The ground state's angular momentum in a quantum ring in a non-uniform field

The Hamiltonian H = (−i∇ − A)² acts on the continuum ring 2/3 < r < 1, with ∂ψ/∂r = 0 at r = 2/3 and ψ = 0 at r = 1. The field is B = 4 − 4r², in the hole too, plus a line of 0.5 flux quanta at the centre, so A_φ = 0.5/r + 2r − r³. Which angular factor e^(imφ) has the lowest level E, and what is E?

Bounds are rounded outwards (lower ones down, upper ones up). Gaps come from the printed numbers.

The enclosed flux is Φ = 0.5 + 2r² − r⁴ quanta, and sector m has the potential (m − Φ)²/r². Since 193/162 ≤ Φ ≤ 1.5, any m < 1 or m > 2 has a higher potential everywhere than the nearer of those two, and can't be lowest. Put r = 2/3 + (1/3)x and call the radial function f(x). For f > 0 obeying the boundary conditions, a sector's lowest level lies within the range of Hf/f (Barta). When its numerator and denominator are expanded in x^j(1 − x)^(n − j), with n the larger degree, Hf/f is a weighted mean of the ratios of their coefficients. Numerical solutions suggest separating the sectors at 26.6.

m = 1: Hf = [−(104976 + 104976x + 26244x²)f″ − (52488 + 26244x)f′ + (961 + 4960x + 5656x² − 2912x³ − 2540x⁴ + 64x⁵ + 304x⁶ + 64x⁷ + 4x⁸)f]/(11664 + 11664x + 2916x²), with f′(0) = 0.
  f = (1 − x)(34 + 34x − 15x² − 8x³ + 3x⁴), f′ = −98x + 21x² + 44x³ − 15x⁴,
  Hf/f = (10320322 + 21511442x + 7432409x² − 4424028x³ − 2275305x⁴ − 70872x⁵ + 90876x⁶ + 23136x⁷ − 10380x⁸ − 3064x⁹ + 340x¹⁰ + 160x¹¹ + 12x¹²)/(396576 + 793152x + 320760x² − 169128x³ − 102060x⁴ + 11664x⁵ + 8748x⁶).
The ratios are 10320322/396576 ≈ 26.02, 145355306/5552064 ≈ 26.18, 925199523/35219448 ≈ 26.27, 3523500212/133908552 ≈ 26.31, 8950314168/339985188 ≈ 26.33, 15986821644/607426128 ≈ 26.32, 20599337502/783258012 ≈ 26.30, 19299183768/734627880 ≈ 26.27, 13050430182/497490012 ≈ 26.23, 6212236194/237269088 ≈ 26.18, 1975790475/75661452 ≈ 26.11, 376890084/14486688 ≈ 26.02, 32595048/1259712 ≈ 25.88, all below 26.6.

m = 2: Hf = [−(104976 + 104976x + 26244x²)f″ − (52488 + 26244x)f′ + (17161 − 20960x + 9544x² + 2272x³ − 1892x⁴ + 64x⁵ + 304x⁶ + 64x⁷ + 4x⁸)f]/(11664 + 11664x + 2916x²).
  f = (1 − x)(38 + 38x − 16x² − 9x³ + 3x⁴), f′ = −108x + 21x² + 48x³ − 15x⁴,
  Hf/f = (11989526 + 23790166x + 8267064x² − 3385413x³ − 1866441x⁴ − 254592x⁵ + 52440x⁶ + 36804x⁷ − 8532x⁸ − 3416x⁹ + 272x¹⁰ + 156x¹¹ + 12x¹²)/(443232 + 886464x + 367416x² − 180792x³ − 116640x⁴ + 8748x⁵ + 8748x⁶).
The ratios are 11989526/443232 ≈ 27.05, 167664478/6205248 ≈ 27.02, 1061267606/39371832 ≈ 26.95, 4025440077/149759928 ≈ 26.88, 10199875482/380456352 ≈ 26.81, 18201446064/680229900 ≈ 26.76, 23467097412/877867632 ≈ 26.73, 22033983690/824099508 ≈ 26.74, 14956492050/558583128 ≈ 26.78, 7158693978/266630292 ≈ 26.85, 2293397550/85083048 ≈ 26.95, 441509373/16297524 ≈ 27.09, 38618046/1417176 ≈ 27.25, all above 26.6.

So the ground state has m = 1. Polynomials fitted to flatten Hf/f about the numerical energies, checked exactly, for it and for m = 2, which lies about 0.651 higher:
degree | E ≥ | E ≤ | m = 2 level ≥ | ≤ | E's gap/splitting | seconds
3 | 24.8 | 29.2 | 24.9 | 30.6 | 6.8 | 0.008
4 | 25.3 | 28.5 | 25.8 | 29.4 | 4.9 | 0.01
6 | 26.223 | 26.243 | 26.867 | 26.901 | 0.031 | 0.02
8 | 26.232922 | 26.232933 | 26.883915 | 26.883951 | 1.7e-5 | 0.02
11 | 26.232927272 | 26.232927332 | 26.88393260 | 26.88393282 | 9.2e-8 | 0.03

The candidate sectors' lowest levels are about 26.233 (m = 1) and 26.884 (m = 2).

The lowest sector as B is scaled, with the flux line fixed:
factor | m | lower | upper
0.3 | 1 | 26.1691 | 26.1692
0.55 | 1 | 26.0625 | 26.0626
0.85 | 1 | 26.1244 | 26.1245
1 | 1 | 26.2329 | 26.2330
1.1 | 1 | 26.3340 | 26.3341
So E is lower at factor 0.55 than at 0.3, although the field is stronger.